Three biased qubits on a chain with XY exchange, and one mode with longitudinal coupling

With Pauli matrices X, Y, Z and an untruncated oscillator a, in units of a's quantum,
H = 0.5(X₁ + X₂ + X₃) + Z₁ + Z₂ + Z₃ + X₁X₂ + Y₁Y₂ + X₂X₃ + Y₂Y₃ + a†a + 0.4(Z₁ − Z₃)(a + a†).
Bound the ground energy E from below, by sums of squares and by constraints on the ground state's moments.

Bounds are rounded outwards (lower ones down, upper ones up). Gaps and percentages come from the printed numbers.

H is real and commutes with the relabelling (3 → 1, 1 → 3, a → −a). A Ritz state with up to 8 quanta gives E ≤ −4.04661487, which is S ≈ 0.0874 below the uncoupled level at −3.9592. Dropping the square A†A with A = 0.4(Z₁ − Z₃) + a leaves −0.32 + 0.5(X₁ + X₂ + X₃) + Z₁ + Z₂ + Z₃ + X₁X₂ + Y₁Y₂ + X₂X₃ + Y₂Y₃ + 0.32Z₁Z₃, so E ≥ −4.2960, a gap of 2.9 S.

Any other squares A†A may be dropped too, if what remains acts on the qubits alone. Letting A combine a, a† and qubit operators of the same symmetry gives −4.0478, closing 99.5% of that gap. Further terms in A, the best pair first, with the runners-up in brackets:
Z₁Z₃a and Z₁Z₃a†: −4.046659, 99.98% closed (in their place, the pair with Z₂a would reach about −4.046662 and that with Z₁Z₂Z₃a −4.046718).

Pruned and rounded, such a certificate is H = R + Σ Qᵢⱼvᵢ†vⱼ, with Q positive semidefinite and given by its lower triangle:
v = (Z₁ − Z₃, i(X₁Y₂ − Y₂X₃), X₁Z₃ − Z₁X₃, X₁X₂Z₃ − Z₁X₂X₃, Y₁Y₂Z₃ − Z₁Y₂Y₃, a, Z₁Z₃a, Z₁Z₃a†),
Q = [0.461; −0.081, 0.023; −0.023, 0.004, 0.002; −0.197, 0.037, 0.01, 0.086; −0.365, 0.069, 0.018, 0.158, 0.293; 0, 0, 0, 0, 0, 0.001; −0.234, −0.037, 0.009, 0.074, 0.136, 0, 0.929; −0.166, 0.037, 0.009, 0.074, 0.136, 0, 0, 0.07].
Expanding reproduces H's terms with oscillators, here up to adjoints and relabelling:
Z₁a: 0.234 + 0.166 = 0.4
a†a: 0.001 + 0.929 + 0.07 = 1
iY₁a: −0.009 + 0.009 = 0
iX₁Y₂a: 0.136 − 0.136 = 0
iY₁X₂a: −0.074 + 0.074 = 0
Y₁Y₂Z₃a: 0.037 − 0.037 = 0
What remains is R = −1.8 + 0.454(X₁ + X₃) + Z₁ + Z₂ + Z₃ + 0.46X₂ + 0.606(X₁X₂ + X₂X₃) + 0.108(Y₁Y₂ + Y₂Y₃) + 0.39(Z₁Z₂ + Z₂Z₃) + 0.632X₁X₃ − 0.1Y₁Y₃ + 0.646Z₁Z₃ − 0.044(X₁Y₂Y₃ + Y₁Y₂X₃) + 0.04Y₁X₂Y₃, whose lowest eigenvalue gives E ≥ −4.063. This short version closes 93% of the first gap.

Allowing every A that is linear in the oscillator is the same as minimizing ⟨H⟩ over moments of degree 2 with all ⟨A†A⟩ ≥ 0, and gives −4.04661488. An eigenstate also has ⟨[H, O]⟩ = 0.
A ground state has ⟨O†[H, O]⟩ ≥ 0 as well, since O cannot lower its energy. One case limits the fourth moment:
O = a²: ⟨0.8(Z₁a†²a − Z₃a†²a) + 2a†²a²⟩ ≤ 0.

With O running over the products whose commutator fits the degree, and ⟨Oᵢ†[H, Oⱼ]⟩ a positive matrix, these constraints leave the bound at −4.04661488, a gap of 1.1e-7 S, both at degree 2 (111 moments, 0.7 s) and at degree 4 (263 moments, 10 s). The solver's residuals are bounded with the ground state's ‖aᵏψ‖ ≤ 0.8ᵏ, which follows from taking those powers for O. Maximizing ⟨H⟩ under all the constraints gives E ≤ −4.0466135 with no trial state.

With ⟨H⟩ held below the Ritz bound, the squares and commutators of degree 4, with the limits on fourth moments, enclose these moments of the equal mixture of ground states:
moment | optimum with squares of degree 2 (uncertified) | proved
⟨X₁⟩ | −0.423 | [−0.4227, −0.4226]
⟨Z₁⟩ | −0.421 | [−0.4210, −0.4209]
⟨X₂⟩ | 0.368 | [0.3679, 0.3680]
⟨Z₂⟩ | −0.134 | [−0.1343, −0.1342]
⟨X₁X₂⟩ | −0.693 | [−0.6931, −0.6930]
⟨Y₁Y₂⟩ | −0.642 | [−0.6420, −0.6419]
⟨Z₁a⟩ | −0.122 | [−0.1223, −0.1222]
⟨a²⟩ | 0.098 | [0.0977, 0.0978]
⟨a†a⟩ | 0.034 | [0.0336, 0.0337]